A few dressed operators in place of all of T1 and T2: the valence electrons of BeGe⁺ at 3.40 Å

BeGe⁺, with its nuclei 3.40 Å apart along z. We keep 5 electrons in 8 localized ROHF/def2-TZVP orbitals of the doublet, and freeze the other 30. Filled in the mean field: 1 = s(Ge), 2 = σ(Be–Ge). Half filled: 3 = px(Ge). Empty: 4 = py(Ge), 5 = σ*(Be–Ge), 6 = pz(Be), 7 = py(Be), 8 = px(Be).

H = Σ h_pq E_pq + ½ Σ (pq|rs)(E_pq E_rs − δ_qr E_ps), where E_pq = a_p†a_q + b_p†b_q, and a and b annihilate up and down electrons. Our bounds are for this finite model, defined by these rounded integrals, with h_pq = h_qp, (pq|rs) = (qp|rs) = (rs|pq) and all others zero. Repulsion integrals under 3 were replaced by their mean field. All energies are in millihartree.
h11 = −1912, h22 = −1368, h33 = −1529, h44 = −1523, h55 = −1500, h66 = −1113, h77 = −1106, h88 = −1107, h12 = −53, h15 = 70, h16 = 27, h25 = 109, h26 = −114, h38 = 12, h47 = −19, h56 = 12
(11|11) = 422, (11|22) = 186, (11|33) = 372, (11|44) = 371, (11|55) = 354, (11|66) = 149, (11|77) = 146, (11|88) = 147, (22|22) = 330, (22|33) = 178, (22|44) = 177, (22|55) = 215, (22|66) = 327, (22|77) = 326, (22|88) = 325, (33|33) = 366, (33|44) = 322, (33|55) = 309, (33|66) = 146, (33|77) = 144, (33|88) = 146, (44|44) = 363, (44|55) = 308, (44|66) = 145, (44|77) = 144, (44|88) = 144, (55|55) = 335, (55|66) = 181, (55|77) = 180, (55|88) = 180, (66|66) = 382, (66|77) = 332, (66|88) = 331, (77|77) = 366, (77|88) = 327, (88|88) = 365
(12|12) = 9, (13|13) = 81, (14|14) = 80, (15|15) = 73, (23|23) = 3, (24|24) = 3, (25|25) = 41, (26|26) = 66, (27|27) = 64, (28|28) = 63, (34|34) = 21, (35|35) = 19, (45|45) = 19, (56|56) = 7, (57|57) = 10, (58|58) = 11, (67|67) = 21, (68|68) = 21, (78|78) = 19
(11|16) = −19, (11|25) = −65, (11|26) = 30, (11|38) = −15, (11|56) = 10, (22|12) = 10, (22|15) = −34, (22|16) = 6, (22|25) = 46, (22|26) = 26, (22|38) = 9, (22|56) = 10, (33|12) = 3, (33|15) = −5, (33|16) = −15, (33|25) = −52, (33|26) = 28, (33|38) = −15, (33|56) = 9, (44|12) = 3, (44|15) = −4, (44|16) = −15, (44|25) = −52, (44|26) = 28, (44|38) = −12, (44|56) = 9, (55|12) = 6, (55|15) = −5, (55|16) = −11, (55|25) = −47, (55|26) = 33, (55|38) = −8, (55|56) = 11, (66|12) = 5, (66|15) = −29, (66|16) = 10, (66|25) = 58, (66|26) = −20, (66|38) = 10, (77|12) = 4, (77|15) = −26, (77|16) = 8, (77|25) = 63, (77|38) = 10, (77|47) = −3, (77|56) = 3, (88|12) = 4, (88|15) = −26, (88|16) = 8, (88|25) = 63, (88|38) = 11, (88|56) = 3
(12|15) = −24, (12|26) = 8, (13|18) = −6, (13|28) = 7, (13|35) = −3, (13|36) = −5, (14|27) = 7, (14|45) = −3, (14|46) = −5, (15|26) = −9, (15|38) = −3, (15|56) = −3, (16|25) = 6, (18|28) = −3, (23|28) = 5, (23|35) = −7, (24|45) = −7, (25|26) = −6, (25|38) = 6, (26|56) = 18, (27|45) = −4, (27|57) = 25, (27|67) = −7, (28|58) = 25, (28|68) = −7, (57|67) = −3, (58|68) = −3

Can we bound the energy E of the lowest doublet to within 4 with a few well-chosen sums of cubic operators? The variational 2-RDM (two-electron reduced density matrix) lower bound, or bootstrap, is a semidefinite program. Its unknowns are the one- and two-body moments (expectation values), and it minimizes ⟨H⟩ under conditions that the true state meets. The moments that it finds, the minimizer, need not be those of any state. They can be taken real, and averaged over spin rotations and the changes of orbitals' signs that leave H unchanged. For an open shell, averaging over rotations makes the program smaller but the bound weaker. We start with the sum rules ⟨N⟩ = 5, ⟨E_pq N⟩ = 5⟨E_pq⟩ and ⟨S²⟩ = ¾, and with ⟨O†O⟩ ≥ 0 for every O that removes two electrons (the P condition), adds two (Q) or moves one (G). The three-index conditions T1 and T2 are large, so we impose them only on a few chosen operators, such as eigenvectors of their matrices at the current minimizer. Each can give a separate inequality, or a row of a small matrix, which covers their combinations too. At each step we try further conditions, shortlist them by their results, and from that list keep the cheapest that meets the target, or else the cheapest that gains at least nine tenths as much as the best.

For orbital 1, say, α1 = a1†a1, β1 = b1†b1, α1′ = 1 − α1, n1 = E11, m1 = 2 − n1, q1 = n1 − 1, S1 is its spin, and z1, s1 and d1 project on zero, single and double occupation. A configuration lists the number of electrons in each orbital. The upper bound comes from a truncated configuration-interaction (CI) trial state, here CISD (up to two electrons moved from 22100000), at −5645.57. Its main configurations, with their weights rounded down, are 22100000 89.6%, 20100200 2.4%, 20100020 1.9%, 20100002 1.8%, 02120000 1.1%, 02102000 0.78%. We build several such states with the help of full CI, which is affordable here, and pick one with a small error. Full CI also guides the search, by showing how much is left to gain. Numbers are computed in floating point unless they are called proved. Proved bounds are rounded outwards. Unproved energies and gains can be off by 1 in their last digit, as we round them so that they add up. Working uses the printed numbers, an expectation value given without working uses the unrounded moments, and a 0 may be a small number rounded.

Step 1. P, Q and G give −5663.84, which leaves a gap of 18.27. We show a few of the moments, rounded, in units of 10⁻³. We mostly pick ones that differ a lot from the trial state's, or that a test below depends on.
moment | meaning | trial state | minimizer
n4 | electrons in py(Ge) | 23 | 336
q3 | excess electrons in px(Ge) | 0 | −463
s3 | px(Ge) singly occupied | 998 | 521
z1 | s(Ge) empty | 19 | 46
S1·S3 | spin correlation of s(Ge) and px(Ge) | 0 | 16
E52 | an electron from σ(Be–Ge) to σ*(Be–Ge) | 36 | −76
E31² | a pair from s(Ge) to px(Ge) | 0 | −166
Against the trial state, the minimizer changes the terms of H that move no electrons by +36.5. Among the others, it saves most on moving an electron from σ(Be–Ge) to σ*(Be–Ge) (−17.5), then a pair from s(Ge) to px(Ge) (−13.5), then a pair from σ(Be–Ge) to σ*(Be–Ge) (−7.6).

Erdahl's T1 condition is ⟨O†O + OO†⟩ ≥ 0 for any sum O of products of three annihilators. The three-body terms cancel. T2 is like T1, but for products of a creator followed by two annihilators.
We count one eigenvector for each spin multiplet, and mark the quartets with a star. T1's lowest eigenvalues are −23, −18, −16, −14, −14, −13, −12, −11, −9.8, −8.3, −7.8, −7.7. T2's lowest eigenvalues are −32, −30, −28, −27, −27, −26*, −25, −20, −20, −19, −17, −16. The lowest eigenvector of T2 begins 0.50 a2†b3a1 − 0.47 a2†a3b1 − 0.40 a1†a3b1 + 0.31 a2†a3b2 + 0.28 a1†b3a1. These terms carry 81% of its weight, and on their own give ⟨O†O + OO†⟩ = 63, so the small terms are what makes it negative.

To find the numbered tests, we scan thousands of simple three-index inequalities at the minimizer, and pick a few that it breaks, favouring short ones with a large estimated gain.

T2′ extends T2 by letting each of its two squares add its own single annihilators, on any of the same orbitals, to O.
(1) This tests the spins and occupations of s(Ge) and px(Ge) with the T2′ operators u = a1E13 and v = m1a3, writing (u,v) for ⟨u†v + vu†⟩.
(u,u) = ⟨m1 − z1 − 2 S1·S3⟩ = 97 − 46 − 2(16) = 19
(v,v) = ⟨m1 + 2 z1⟩ = 97 + 2(46) = 189
(u,v) = ⟨½ m1 + z1⟩ = ½(97) + 46 = 94.5
For O = 2u − v, (O,O) = 4(19) + 189 − 4(94.5) = −113, which is impossible. The trial state gives 6.2.

Three sets in braces give the orbitals for each of O's three factors.
A condition's cost is its number of Lagrange multipliers: one for an equation or inequality, and r(r + 1)/2 for each spin block with r rows, which makes 6304 for P, Q and G. Its gain is the rise in the bound when we add it and solve again.
To search for good orbitals for a type of condition, we estimate the gains of many choices, solve with up to three of the most promising, and list the best. Other candidates may just take the orbitals of a numbered test. In all we solve with 12 conditions, and list 11.
condition | cost | gain
lowest T1 eigenvector | 1 | 0.03
lowest T2 eigenvector | 1 | 0.03
(1) alone | 1 | 0.45
10 lowest T1 eigenvectors as separate inequalities | 10 | 0.97
10 lowest T2 eigenvectors as separate inequalities | 10 | 2.23
17 lowest T1 eigenvectors as separate inequalities | 17 | 1.03
10 lowest T2 eigenvectors as one matrix | 46 | 2.77
10 lowest T1 eigenvectors as one matrix | 55 | 1.33
20 lowest T2 eigenvectors as one matrix | 135 | 4.02
T1 on {1}{2,3,4,5}{2,3,4,5} | 157 | 1.62
T2′ on the commutators [H, a_p] | 300 | 0.00
We keep the 20 lowest T2 eigenvectors as one matrix, and the gap falls to 14.25.

Step 2. The unit is now 10⁻⁴.
moment | meaning | trial state | minimizer
q3 | excess electrons in px(Ge) | −5 | −4398
s3 | px(Ge) singly occupied | 9985 | 5490
z1 | s(Ge) empty | 191 | 365
E52 | an electron from σ(Be–Ge) to σ*(Be–Ge) | 363 | −364
E21q3 | an electron from s(Ge) to σ(Be–Ge), times excess electrons in px(Ge) | −3 | −558

T1's lowest eigenvalues are −146, −136, −134, −127, −105, −84, −77, −76, −53, −43, −27, −12. T2's lowest eigenvalues are −248, −222, −173, −145, −117, −97, −96*, −92, −79, −79*, −78*, −70. The lowest eigenvector of T2 begins 0.67 a1†a3b1 − 0.41 a1†b3a1 + 0.33 a2†b3a1 + 0.25 b1†b3b1 − 0.22 a2†a3b1. These terms carry 84% of its weight, and on their own give ⟨O†O + OO†⟩ = 131.

(2) This tests the amplitude for moving an electron from s(Ge) to σ(Be–Ge) with the T2 operators u = b1†a1b3, v = b1†a2b3 and w = a2†a1a3.
(u,u) = ⟨α1β1′β3 + α1′β1β3′⟩ = ⟨½ m1 − z1 − ⅔ S1·S3⟩ = −48, which is already impossible
(v,v) = ⟨β1′α2β3 + β1α2′β3′⟩ = ⟨¼ m1 + ¼ m2 − ¼ m1m2 + ¼ m1q3 − ¼ m2q3 + ⅓ S1·S2 − ⅓ S1·S3 − ⅓ S2·S3⟩ = 1003
(w,w) = ⟨α1α2′α3 + α1′α2α3′⟩ = ⟨¼ m1 + ¼ m2 − ¼ m1m2 − ¼ m1q3 + ¼ m2q3 − ⅓ S1·S2 + ⅓ S1·S3 − ⅓ S2·S3⟩ = 372
(u,v) = ⟨−a2†a1 + a2†a1β1′ + a2†a1β3⟩ = ⟨−⅙ E21 + ½ E21m1 + ⅓ E21q3 + ⅙ E31E23⟩ = −197
(u,w) = ⟨a2†b3†b1a3⟩ = ⟨⅙ E21 + ⅙ E21q3 + ⅓ E31E23⟩ = −59
(v,w) = 0
For O = 8u + v + w, (O,O) = 64(−48) + 1003 + 372 + 16(−197) + 16(−59) + 2(0) = −5793, which is impossible. The trial state gives 1639. Mixing in 5793/7432 ≈ 78% of the trial state would repair it, so alone it can close at most that much of the gap.

condition | cost | gain
lowest T1 eigenvector | 1 | 0.28
(2) alone | 1 | 0.76
10 lowest T1 eigenvectors as separate inequalities | 10 | 1.21
10 lowest T2 eigenvectors as separate inequalities | 10 | 2.05
15 lowest T1 eigenvectors as separate inequalities | 15 | 1.24
20 lowest T2 eigenvectors as separate inequalities | 20 | 2.24
10 lowest T2 eigenvectors as one matrix | 39 | 2.50
10 lowest T1 eigenvectors as one matrix | 55 | 1.28
T2 on {1,2,6}†{1}{3,4,7} | 216 | 1.81
10 lowest T2 eigenvectors in one matrix with those kept | 304 | 3.63
We keep the 10 lowest T2 eigenvectors in one matrix with those kept, and the gap falls to 10.62.

Step 3.
moment | meaning | trial state | minimizer
d8 | px(Be) doubly occupied | 186 | 213
q3 | excess electrons in px(Ge) | −5 | −4058
s3 | px(Ge) singly occupied | 9985 | 5858
S3·S8 | spin correlation of px(Ge) and px(Be) | 0 | −126
E52 | an electron from σ(Be–Ge) to σ*(Be–Ge) | 363 | −217

T1's lowest eigenvalues are −95, −94, −66, −65, −47, −43, −35*, −25, −12. T2's lowest eigenvalues are −107, −91, −88*, −86, −85, −84*, −83, −79, −77, −75, −70, −66*. The lowest eigenvector of T2 begins 0.66 b4†b6b2 + 0.47 a4†b6a2 + 0.24 b4†b5b2 − 0.23 b4†b6b5 − 0.21 a4†b6a5. These terms carry 81% of its weight, and on their own give ⟨O†O + OO†⟩ = −21.

(3) This tests a diagonal element of T2 on px(Ge) and px(Be), with u = b8†a3a8.
(u,u) = ⟨α3α8β8′ + α3′α8′β8⟩ = ⟨½ n8 − d8 + ⅔ S3·S8⟩ = ½(450) − 213 + ⅔(−126) = −72, which is impossible. The trial state gives 7.6.

Eigenvectors halfway to the trial state are taken at the mean of its moments and the minimizer's.
We solve with 11 conditions, and list 10.
condition | cost | gain
lowest T1 eigenvector | 1 | 0.10
(3) alone | 1 | 0.02
9 lowest T1 eigenvectors as separate inequalities | 9 | 0.23
10 lowest T2 eigenvectors as separate inequalities | 10 | 0.18
5 lowest T1 eigenvectors halfway to the trial state as one matrix | 11 | 0.15
9 lowest T1 eigenvectors as one matrix | 37 | 0.23
10 lowest T2 eigenvectors as one matrix | 39 | 0.20
T2 on {8}†{3,8}{2,3,5} | 81 | 0.04
20 lowest T2 eigenvectors as one matrix | 135 | 0.49
10 lowest T2 eigenvectors in one matrix with those kept | 541 | 0.44
We keep the 20 lowest T2 eigenvectors as one matrix, and the gap falls to 10.13.

Step 4.
moment | meaning | trial state | minimizer
n4 | electrons in py(Ge) | 228 | 3375
q3 | excess electrons in px(Ge) | −5 | −4284
s3 | px(Ge) singly occupied | 9985 | 5637
E52 | an electron from σ(Be–Ge) to σ*(Be–Ge) | 363 | −213
E31² | a pair from s(Ge) to px(Ge) | −1 | −1176
Against the trial state, the minimizer changes the terms of H that move no electrons by +25.3. Among the others, it saves most on moving an electron from σ(Be–Ge) to σ*(Be–Ge) (−14.3), then a pair from s(Ge) to px(Ge) (−9.5), then an electron from σ*(Be–Ge) to pz(Be) (−4.6).

T1's lowest eigenvalues are −68, −56, −52, −45, −42, −40, −19, −6.9. T2's lowest eigenvalues are −72, −58, −54*, −53, −51, −50*, −47, −46, −46, −45, −39, −38. The lowest eigenvector of T2 begins 0.58 a8†b8a3 + 0.36 b8†b8b3 − 0.22 a8†a8b3 − 0.21 a8†b8a8 + 0.20 b6†b8b5. These terms carry 60% of its weight, and on their own give ⟨O†O + OO†⟩ = 22.

We solve with 10 conditions, and list 9.
condition | cost | gain
lowest T1 eigenvector | 1 | 0.02
2 lowest T1 eigenvectors halfway to the trial state as one matrix | 3 | 0.02
8 lowest T1 eigenvectors as separate inequalities | 8 | 0.27
10 lowest T2 eigenvectors as separate inequalities | 10 | 0.40
8 lowest T1 eigenvectors as one matrix | 36 | 0.29
10 lowest T2 eigenvectors as one matrix | 39 | 0.51
10 lowest T2 eigenvectors halfway to the trial state as one matrix | 39 | 0.46
T2 on {1,5}†{1,6}{1,2,5} | 308 | 0.05
10 lowest T2 eigenvectors in one matrix with those kept | 1186 | 1.05
We keep the 10 lowest T2 eigenvectors in one matrix with those kept, and the gap falls to 9.08.

Step 5.
moment | meaning | trial state | minimizer
q3 | excess electrons in px(Ge) | −5 | −4308
s3 | px(Ge) singly occupied | 9985 | 5601
q3n4 | excess electrons in px(Ge) times electrons in py(Ge) | 0 | −3052
S3·S4 | spin correlation of px(Ge) and py(Ge) | 0 | 109
E52 | an electron from σ(Be–Ge) to σ*(Be–Ge) | 363 | −92

T1's lowest eigenvalues are −76, −63, −42, −40, −37, −33. T2's lowest eigenvalues are −59, −51, −44*, −43, −41, −39, −39, −37*, −37, −36, −35, −34. The lowest eigenvector of T1 begins 0.88 b4a4b1 − 0.38 b3a3b1 − 0.21 b5a5b1 + 0.12 b7a4b1 − 0.11 a7b4b1. These terms carry 99% of its weight, and on their own give ⟨O†O + OO†⟩ = −64.

(4) This tests the spins and occupations of s(Ge), px(Ge) and py(Ge) with the T1 operators u = a1a3b4 and v = a1b3a4.
(u,u) = ⟨α1α3β4 + α1′α3′β4′⟩ = ⟨¼ m1 + ¼ n4 − ¼ m1q3 − ¼ m1n4 + ¼ q3n4 + ⅓ S1·S3 − ⅓ S1·S4 − ⅓ S3·S4⟩ = ¼(622) + ¼(3489) − ¼(27) − ¼(818) + ¼(−3052) + ⅓(0) − ⅓(17) − ⅓(109) = 11.5
(v,v) = ⟨α1β3α4 + α1′β3′α4′⟩ = ⟨¼ m1 + ¼ n4 − ¼ m1q3 − ¼ m1n4 + ¼ q3n4 − ⅓ S1·S3 + ⅓ S1·S4 − ⅓ S3·S4⟩ = ¼(622) + ¼(3489) − ¼(27) − ¼(818) + ¼(−3052) − ⅓(0) + ⅓(17) − ⅓(109) ≈ 22.8
(u,v) = ⟨−a3†b4†b3a4⟩ = ⟨⅔ S3·S4⟩ = ⅔(109) ≈ 73
For O = u − v, (O,O) = 11.5 + 22.8 − 2(73) ≈ −112, which is impossible. The trial state gives 96.

We solve with 10 conditions, and list 9.
condition | cost | gain
lowest T1 eigenvector | 1 | 0.03
lowest T2 eigenvector | 1 | 0.08
T1 on {1}{3}{4} | 4 | 0.11
6 lowest T1 eigenvectors as separate inequalities | 6 | 0.16
10 lowest T2 eigenvectors as separate inequalities | 10 | 0.23
6 lowest T1 eigenvectors as one matrix | 21 | 0.16
10 lowest T2 eigenvectors as one matrix | 39 | 0.31
T2 on {1,2}†{1}{2,5,6} | 99 | 0.05
10 lowest T2 eigenvectors in one matrix with those kept | 1621 | 0.75
We keep the 10 lowest T2 eigenvectors in one matrix with those kept, and the gap falls to 8.33.

Step 6.
moment | meaning | trial state | minimizer
n4 | electrons in py(Ge) | 228 | 3975
q3 | excess electrons in px(Ge) | −5 | −4681
s3 | px(Ge) singly occupied | 9985 | 5225
E52 | an electron from σ(Be–Ge) to σ*(Be–Ge) | 363 | −85
E31² | a pair from s(Ge) to px(Ge) | −1 | −1291

T1's lowest eigenvalues are −31, −27, −25, −17, −9.2. T2's lowest eigenvalues are −70*, −39*, −38, −34, −32, −29*, −29, −28*, −28, −26, −25, −25*. The lowest eigenvector of T2 begins 0.91 a6†b6b3 − 0.33 a6†b5b3 + 0.19 a5†b6b3 − 0.08 a1†b3b1 − 0.08 a8†b6b2. These terms carry 99% of its weight, and on their own give ⟨O†O + OO†⟩ = −40.

We solve with 9 conditions, and list 8.
condition | cost | gain
lowest T1 eigenvector | 1 | 0.03
lowest T2 eigenvector | 1 | 0.01
5 lowest T1 eigenvectors as separate inequalities | 5 | 0.13
10 lowest T2 eigenvectors as separate inequalities | 10 | 0.20
5 lowest T1 eigenvectors as one matrix | 15 | 0.13
10 lowest T2 eigenvectors as one matrix | 31 | 0.20
T1 on {1,3}{3,4}{1,2,5} | 218 | 0.07
10 lowest T2 eigenvectors in one matrix with those kept | 2040 | 0.42
We keep the 10 lowest T2 eigenvectors in one matrix with those kept, and the gap falls to 7.91.

We stop here, at our limit of six steps.

These six additions cost 5421, and fall short of the target. Leaving out each addition in turn would lose 0.00, 0.00, 0.00, 0.00, 0.00 and 0.42. For comparison, P, Q and G would leave 14.87 with all of T1 at a cost of 15792, or 4.19 with all of T2′ at a cost of 164856.

For the member of the multiplet with Sz = S, which S₊ annihilates, instead of the average over rotations, P, Q and G alone would cost 18200 and leave an energy gap of 11.53.

For the conditions that we kept, the Lagrange multipliers write H as a constant plus terms with nonnegative expectation values (a sum-of-squares certificate, too long to print). Rounding them and the trial state, checking in exact arithmetic and rounding the result outwards proves −5653.49 ≤ E ≤ −5645.57.
Evaluating the certificate in the trial state shows where the remaining gap is, rounded so as to add up: 1.79 in P, 1.49 in Q, 1.15 in G, 0.90 in step 5's addition and 2.58 in step 6's addition. The other conditions have under 0.01 each. Full CI gives −5647.82, so 2.25 of the gap is the trial state's own error.